Bounds on the lowest ²Σu⁺ and ⁴Σu⁺ levels of Li₄⁹⁺ (line with spacings R, 3R/2 and R, R = 0.8 bohr)

Three electrons move in the continuum around fixed nuclei: Li(1), Li(2), Li(3) and Li(4) lie on a line in that order, with spacings R, 3R/2 and R, where R = 0.8. In atomic units Ĥ = h₁ + h₂ + h₃ + 1/r₁₂ + 1/r₁₃ + 1/r₂₃, with h = −∇²/2 − 3/r_Li(1) − 3/r_Li(2) − 3/r_Li(3) − 3/r_Li(4). Energies omit the nuclear repulsion, 2·9/0.8 + 9/1.2 + 2·9/2 + 9/2.8 ≈ 42.214. The point group is D∞h, of whose rotations about the z axis only multiples of 45° are used to sort the states. In each of the sectors ²Σu⁺ (transforming like z) and ⁴Σu⁺, the levels are E₀ ≤ E₁ ≤ …, with each multiplet counted once. Enclose E₀.

Bounds are rounded outwards (lower ones and ρ down, upper ones up). Percentage gaps come from the printed numbers.

The simplest bound unites the centres. With the hydrogen-like g_A = −∇²/2 − 12/r_A, h = (1/4)g_Li(1) + (1/4)g_Li(2) + (1/4)g_Li(3) + (1/4)g_Li(4), so dropping the repulsion and filling each g's shells gives at least −162 for doublets (1s² 2s) and −108 for quartets (1s 2s 2p). The states of h below −3.72 are counted by the eigenvalues above 1 of its Birman–Schwinger kernel. Expanding that in 2024 Sturmians, with a bound on the rest, shows that eigenvalue number 24 is at most 0.984, so there are only 23: 5×σg + 4×σu + 3×πu + 2×πg + δg + δu. Gaussian orbitals |i⟩ approximate those, and πg + σg more allow for correlation. Bounds on their residuals prove h ≥ Σ eᵢ|i⟩⟨i| − 3.72(1 − P), where P projects on all 26. These are the main ones used below, with their radius about the centre of charge, their mean inverse distance from each kind of centre (which shows where they sit) and their e:

orbital | √⟨r²⟩ | ⟨1/r_Li(1)⟩ | ⟨1/r_Li(2)⟩ | e
1σg | 0.908 | 1.05 | 1.82 | −12.776
1σu | 1.05 | 1.24 | 1.70 | −12.252
2σg | 1.28 | 1.55 | 1.13 | −9.838
2σu | 1.31 | 1.51 | 1.39 | −8.956
1πu | 1.1 | 0.70 | 1.01 | −7.241
1πg | 1.4 | 0.79 | 0.89 | −6.308
3σg | 1.4 | 0.65 | 1.04 | −6.177
4σg | 1.5 | 0.84 | 0.96 | −5.066
1δg | 1.6 | 0.55 | 0.70 | −4.831

Without repulsion a configuration has its bare energy, the sum of its e. Bazley's projection restores part of the repulsion: by Cauchy–Schwarz, 1/r₁₂ is at least the operator that is (Q r₁₂ Q)⁻¹ on a set Q of orbital pairs and 0 elsewhere. One use of it is to split Ĥ into pairs, as half the sum of hᵢ + hⱼ + 2/rᵢⱼ. Each term is then above −23.783 (³Σu⁺) as a triplet and −23.875 (¹Σg⁺) as a singlet. That gives (3/4)(−23.783 − 23.875) ≥ −35.744 for doublets, which have on average 3/2 pairs of each kind, and (3/2)(−23.783) ≥ −35.675 for quartets, whose three pairs are all triplets. With the three projected repulsions kept together, a state with an electron outside P is only known to lie above the other two electrons' bound plus that electron's −3.72. That is a ceiling on the bounds, at −24.595 − 3.72 = −28.315 for doublets and −24.393 − 3.72 = −28.113 for quartets. With all pairs in Q, the sectors with the lowest bounds are:

sector | lowest configuration | bare | configurations | E₀ ≥
²Σu⁺ | (1σg)² 1σu | −12.776 − 12.776 − 12.252 = −37.804 | 400 | −34.978
²Σg⁺ | 1σg (1σu)² | −12.776 − 12.252 − 12.252 = −37.280 | 402 | −34.507
²Πu | (1σg)² 1πu | −12.776 − 12.776 − 7.241 = −32.793 | 552 | −30.250
²Πg | 1σg 1σu 1πu | −12.776 − 12.252 − 7.241 = −32.269 | 552 | −29.987
²Δg | (1σg)² 1δg | −12.776 − 12.776 − 4.831 = −30.383 | 357 | ceiling
⁴Σu⁺ | 1σg 1σu 2σg | −12.776 − 12.252 − 9.838 = −34.866 | 163 | −32.674
⁴Σg⁺ | 1σg 1σu 2σu | −12.776 − 12.252 − 8.956 = −33.984 | 147 | −31.758
⁴Πg | 1σg 1σu 1πu | −12.776 − 12.252 − 7.241 = −32.269 | 252 | −30.086
⁴Πu | 1σg 1σu 1πg | −12.776 − 12.252 − 6.308 = −31.336 | 252 | −29.264
⁴Δu | 1σg 1σu 1δg | −12.776 − 12.252 − 4.831 = −29.859 | 160 | ceiling

The next bare energies in ²Σu⁺ are 1σg 1σu 2σg at −34.866, (1σg)² 2σu at −34.508 and (1σu)² 2σu at −33.460. The next bare energies in ⁴Σu⁺ are 1σg 2σg 2σu at −31.570, 1σg 1σu 3σg at −31.205 and 1σg 1σu 4σg at −30.094. With Q limited to pairs of the lowest orbitals (23 s in all), the ceiling and the first two levels' bounds are:

orbitals | ²Σu⁺ ceiling | E₀ ≥ | E₁ ≥ | ⁴Σu⁺ ceiling | E₀ ≥ | E₁ ≥
2 | −28.368 | −35.198 | −34.281 | −28.162 | −34.281 | −31.572
3 | −28.334 | −35.129 | −33.571 | −28.130 | −32.904 | −30.890
4 | −28.332 | −35.075 | −32.404 | −28.120 | −32.738 | −30.578
8 | −28.327 | −35.058 | −32.402 | −28.119 | −32.737 | −30.577
11 | −28.319 | −35.010 | −32.352 | −28.115 | −32.690 | −29.467
23 | −28.316 | −34.995 | −32.328 | −28.114 | −32.680 | −29.444
25 | −28.315 | −34.988 | −32.327 | −28.114 | −32.679 | −29.444
26 | −28.315 | −34.978 | −32.322 | −28.113 | −32.674 | −29.433

For a normalized ψ of K symmetrized correlated Gaussians, λ = ⟨Ĥ⟩ is an upper bound and r = (Ĥ − λ)ψ is the residual. If λ < ρ ≤ E₁, then (Ĥ − E₀)(Ĥ − ρ) ≥ 0, which gives Temple's E₀ ≥ λ − ‖r‖²/(ρ − λ). Even with half its kinetic energy, h is certified to stay above −21. So with T the electrons' kinetic energy and any s > 0, Ĥ + c ≥ (T + s)/2 for c = 63 + s/2. Dividing the product by Ĥ + c discounts the residual's short wavelengths, and gives the weighted bound E₀ ≥ λ − μ(ρ + c)/(ρ − λ) for a certified μ ≥ 2⟨r|(T + s)⁻¹|r⟩. Both norms are rounded up far enough to cover the rounding of λ.

²Σu⁺ has ρ = −32.33, s = 10 and c = 68:

K | λ | ‖r‖² | μ | Temple's bound | weighted bound | seconds
4 | −33.928 | 71.7 | 1.09 | −78.8 | −58.259 | 0.2
8 | −34.375 | 63.7 | 0.621 | −65.6 | −45.207 | 0.5
16 | −34.626 | 43.9 | 0.272 | −53.8 | −38.852 | 1.3
32 | −34.729 | 32.8 | 0.117 | −48.5 | −36.469 | 4.2
64 | −34.771 | 20.4 | 0.0359 | −43.13 | −35.296 | 14
128 | −34.784 | 11.1 | 0.00947 | −39.31 | −34.922 | 51
256 | −34.7875 | 5.70 | 0.00200 | −37.11 | −34.8166 | 200

In the last row ρ − λ = 2.4575, so the weighted bound subtracts 0.00200·35.67/2.4575 ≤ 0.0291.

⁴Σu⁺ has ρ = −29.433, s = 10 and c = 68:

K | λ | ‖r‖² | μ | Temple's bound | weighted bound | seconds
4 | −31.898 | 74.3 | 1.02 | −62.1 | −47.857 | 0.1
8 | −32.279 | 55.1 | 0.458 | −51.7 | −38.486 | 0.3
16 | −32.484 | 43.8 | 0.208 | −46.9 | −35.114 | 0.9
32 | −32.568 | 25.9 | 0.0636 | −40.83 | −33.351 | 3.0
64 | −32.593 | 16.2 | 0.0174 | −37.72 | −32.806 | 10
128 | −32.5998 | 7.69 | 0.00354 | −35.03 | −32.6430 | 49
256 | −32.60110 | 3.83 | 0.000682 | −33.82 | −32.60941 | 210

In the last row ρ − λ = 3.16810, so the weighted bound subtracts 0.000682·38.567/3.16810 ≤ 0.00831.

Here are the lower bounds together. In brackets is each one's gap to the best upper bound, relative to the ionization energy (the ion's ground energy, from a separate trial function, less this level's upper bound: −24.556 + 34.787 = 10.231 for ²Σu⁺) and the mean electron repulsion (2.208 for ⁴Σu⁺).

method | ²Σu⁺ | ⁴Σu⁺
united centres | −162 (1243%) | −108 (3415%)
bare | −37.804 (29%) | −34.866 (103%)
pairs | −35.744 (9.3%) | −35.675 (139%)
Bazley, 26 orbitals | −34.978 (1.9%) | −32.674 (3.3%)
Temple | −37.11 (23%) | −33.82 (55%)
weighted | −34.8166 (0.28%) | −32.60941 (0.38%)
E₀ ∈ | [−34.8166, −34.7875] | [−32.60941, −32.60110]

⁴Σu⁺ − ²Σu⁺ is in [2.17809, 2.21550], and the first row whose bound on ⁴Σu⁺ proves that order is "Bazley, 26 orbitals". Adding at least 42.214 for the centres puts ²Σu⁺ above 7.397, at least 20.897 above separated ground-state Li²⁺ + Li²⁺ + Li²⁺ + Li³⁺ (−9/2 − 9/2 − 9/2 = −13.5). Adding at least 42.214 for the centres puts ⁴Σu⁺ above 9.604, at least 23.104 above separated ground-state Li²⁺ + Li²⁺ + Li²⁺ + Li³⁺. The lowest doublet is ²Σu⁺, as the same methods give ²Σg⁺ ≥ −34.507, ²Πu ≥ −30.250, ²Πg ≥ −29.987 and at least −28.315 in every other sector. The lowest quartet is ⁴Σu⁺, as the same methods give ⁴Σg⁺ ≥ −31.758, ⁴Πg ≥ −30.086, ⁴Πu ≥ −29.264 and at least −28.113 in every other sector. The last trial functions have these means, which are not bounds (Σ runs over the electrons or their pairs, and equivalent centres are averaged):

state | kinetic energy | r₁₂ | Σ1/rᵢⱼ | Σ1/r_Li(1) | Σ1/r_Li(2)
²Σu⁺ | 13.438 | 1.47 | 2.835 | 3.552 | 4.958
⁴Σu⁺ | 15.600 | 1.67 | 2.208 | 3.920 | 4.481